7 repelling beads joined by 9 springs

Classical beads a to g move in a plane. Each of the springs ab, ae, bc, cd, cf, cg, de, dg, ef has the energy r²/2, and each of the 21 pairs of beads adds −ln r, r being their distance. Springs can cross. Enclose the lowest energy E₀.

Bounds are rounded outwards (lower ones down, upper ones up), the best c down, and energies in other dimensions up. Unless stated otherwise, gaps come from the printed bounds.

For any w > 0, −ln r ≥ m(w) − wr²/2 with m = (1 + ln w)/2, and equality at w = 1/r². Giving each pair a weight w leaves Σ m(w) plus a quadratic form in the positions, with the matrix Ω = L − L(w), where L is the springs' graph Laplacian and L(w) that of the weights. So Ω ⪰ 0 proves E₀ ≥ Σ m(w).

Equal weights. The degrees are 2, 2, 4, 3, 3, 2, 2, and det(λ − L) = λ(λ² − 6λ + 7)(λ⁴ − 12λ³ + 49λ² − 80λ + 43). Its lowest nonzero root, 1.0798, must cover the eigenvalue 7w of L(w), so w = 0.1542 (rounded down) and E₀ ≥ −9.13.

Paths. There are 9, 11, 1 pairs at graph distances D = 1, 2, 3. Try w = c/D². By Cauchy–Schwarz a pair's r² is at most D times the sum of r² along a shortest path, so it loads each spring there by c/D, shared equally among such paths. The loads, divided by c, are
bc: 1 + 4/2 + (1/2)/3 = 3.1667
ae de: 1 + 3/2 + (1/2)/3 = 2.6667
cf: 1 + 3/2 = 2.5
ab cg: 1 + 2/2 + (1/2)/3 = 2.1667
cd ef: 1 + 2/2 = 2
dg: 1 + 1/2 + (1/2)/3 = 1.6667
Loads up to 1 keep Ω ⪰ 0, so c ≈ 0.3158. The unrounded c gives m ≈ −0.0763, −0.7695, −1.1750 and E₀ ≥ −10.33. Testing Ω directly allows c = 0.4517, for −6.57.

Free weights. E is convex in the Gram matrix of the beads, so its minimum in 6 dimensions is easy to find, and its unrounded distances give the best w, here rounded down.
pairs | D | r | w | m | r in 2D
ab | 1 | 1.374 | 0.529 | 0.1816 | 1.33
ae | 1 | 1.670 | 0.358 | −0.0136 | 1.67
bc | 1 | 1.919 | 0.271 | −0.1528 | 1.90
cd | 1 | 1.158 | 0.745 | 0.3528 | 0.93
cf | 1 | 1.602 | 0.389 | 0.0279 | 1.82
cg | 1 | 1.501 | 0.443 | 0.0929 | 1.50
de | 1 | 1.782 | 0.314 | −0.0792 | 1.98
dg | 1 | 1.250 | 0.64 | 0.2769 | 1.20
ef | 1 | 1.318 | 0.575 | 0.2233 | 1.02
ac | 2 | 2.641 | 0.143 | −0.4725 | 2.59
ad | 2 | 3.044 | 0.107 | −0.6175 | 3.27
af | 2 | 2.575 | 0.15 | −0.4486 | 2.69
bd | 2 | 2.713 | 0.135 | −0.5012 | 2.79
be | 2 | 2.117 | 0.223 | −0.2503 | 2.07
bf | 2 | 2.553 | 0.153 | −0.4387 | 2.90
bg | 2 | 3.254 | 0.0944 | −0.6801 | 3.27
ce | 2 | 1.824 | 0.3 | −0.1020 | 1.73
df | 2 | 1.891 | 0.279 | −0.1383 | 1.53
eg | 2 | 2.933 | 0.116 | −0.5771 | 3.08
fg | 2 | 2.694 | 0.137 | −0.4939 | 2.74
ag | 3 | 3.978 | 0.0631 | −0.8815 | 4.09
Ω has the diagonal 0.65, 0.595, 1.709, 0.78, 1.114, 0.317, 0.507, and exact elimination finds only the positive pivots 0.650, 0.253, 0.133, 0.129, 0.005, 0.002. So E₀ ≥ −4.70. Weights of 14 digits (<0.01 s) give −4.67, and with the best of 150 descents in 2D,
−4.67 ≤ E₀ ≤ −4.40.

Relative to the spring energy, which the virial theorem fixes at 10.5, the gap is 45% with equal weights, 56% with paths, 21% with the best c and 2.6% with free weights. The relaxed optimum spans 3 dimensions (numerically), with Σx² = 11.0, 3.55, 1.33 along its principal axes. The trial has Σx² = 11.9, 4.61. Of the gap, from unrounded values, 23.3% is the quadratic form Ω, and the tangents lose 76.7%, led by the rows of ef (21.0%), cd (16.2%) and df (14.6%). The best energies found in 1D (−2.57) and in 3D (−4.66) obey the same bound.